Four particles with a nuclear force without exchange: the lowest level of each permutation symmetry

Four particles of equal mass move in the three-dimensional continuum at zero total momentum, with H = Σpᵢ²/2m + Σv(rᵢⱼ) over 6 pairs and v(r) = −51.5 exp(−(r/1.6)²). Units are MeV and fm, with ħ²/m = 41.47. Functions of their positions are sorted by Young diagrams, from the symmetric [4] to the antisymmetric [1,1,1,1]. Bound the bottom E of the spectrum for each diagram with at most four columns (as spin and isospin require of nucleons). Which orderings follow?

Bounds and ranges are rounded outwards (lower ends down, upper ends up). Gaps come from the printed numbers.

Pairs. At zero total momentum H is the sum over pairs of ap² + v with a = 82.94/4 (Hall–Post), so an even pair is above that operator's lowest even level, and an odd pair above its lowest odd one (0 if there is none). These are at least −7.081 and 0. On average, even pairs outnumber odd ones by the diagram's content, Σ(column − row).
Stars. H is also half the sum, over each choice of a central particle, of the others moving independently around it in ap² + v with a = 41.47/3 (Lévy-Leblond). They must fill its levels as if each column of the diagram were one kind of fermion. Let Fₙ be the sum of the lowest n states; labels such as 1p count the levels within a partial wave. A column of length n then contributes [(4 − n)Fₙ + nFₙ₋₁]/2. The lowest states are at or above −12.460 (1s) and 0 (the continuum).
diagram | content | even, odd pairs | pairs: E ≥
[4] | 6 | 6, 0 | −42.49
[3,1] | 2 | 4, 2 | −28.33
[2,2] | 0 | 3, 3 | −21.25
[2,1,1] | −2 | 2, 4 | −14.17
[1,1,1,1] | −6 | 0, 6 | 0
Stars beat pairs for none of these; for [1,1,1,1] they give 2 F₃ ≥ −24.92.

Upper bounds come from one determinant for each column, a product that has exactly that symmetry because the columns fill nested sets of oscillator orbitals, the lowest being exp(−r²/2s), filled in the order x, y, z, xx, xy, xz, yy, …. With Q quanta, their internal kinetic energy is 41.47(Q + 4.5)/2s, and their potential energy is a sum of Talmi integrals Iₖ, the means of v in the densities r²ᵏ exp(−r²/2s). As v is concave in r², any tangent α + λr² lies above it, and that solvable problem bounds E from the same side (envelope theory). The gap to the best lower bound is relative to the size of the lower bound. Where no s binds, separated particles give 0.
diagram | Q | ⟨V⟩ | s | E ≤ | envelope: E ≤ | gap
[4] | 0 | 6I₀ | 1.11 | −37.04 | −4.41 | 13%
[3,1] | 1 | 4I₀ + 2I₁ | 1.68 | −3.36 | – | 88%
[2,2] | 2 | (11/4)I₀ + (5/2)I₁ + (3/4)I₂ | – | 0 | – | –
[2,1,1] | 2 | 2I₀ + 4I₁ | – | 0 | – | –
[1,1,1,1] | 3 | 6I₁ | – | 0 | – | –

What follows. The bounds order 5 of the 10 pairs of diagrams, through chains of these steps: [4] is below [3,1], [2,2] and [2,1,1]; [3,1] is below [1,1,1,1]. The step from [4] to [3,1] costs between 8 and 40.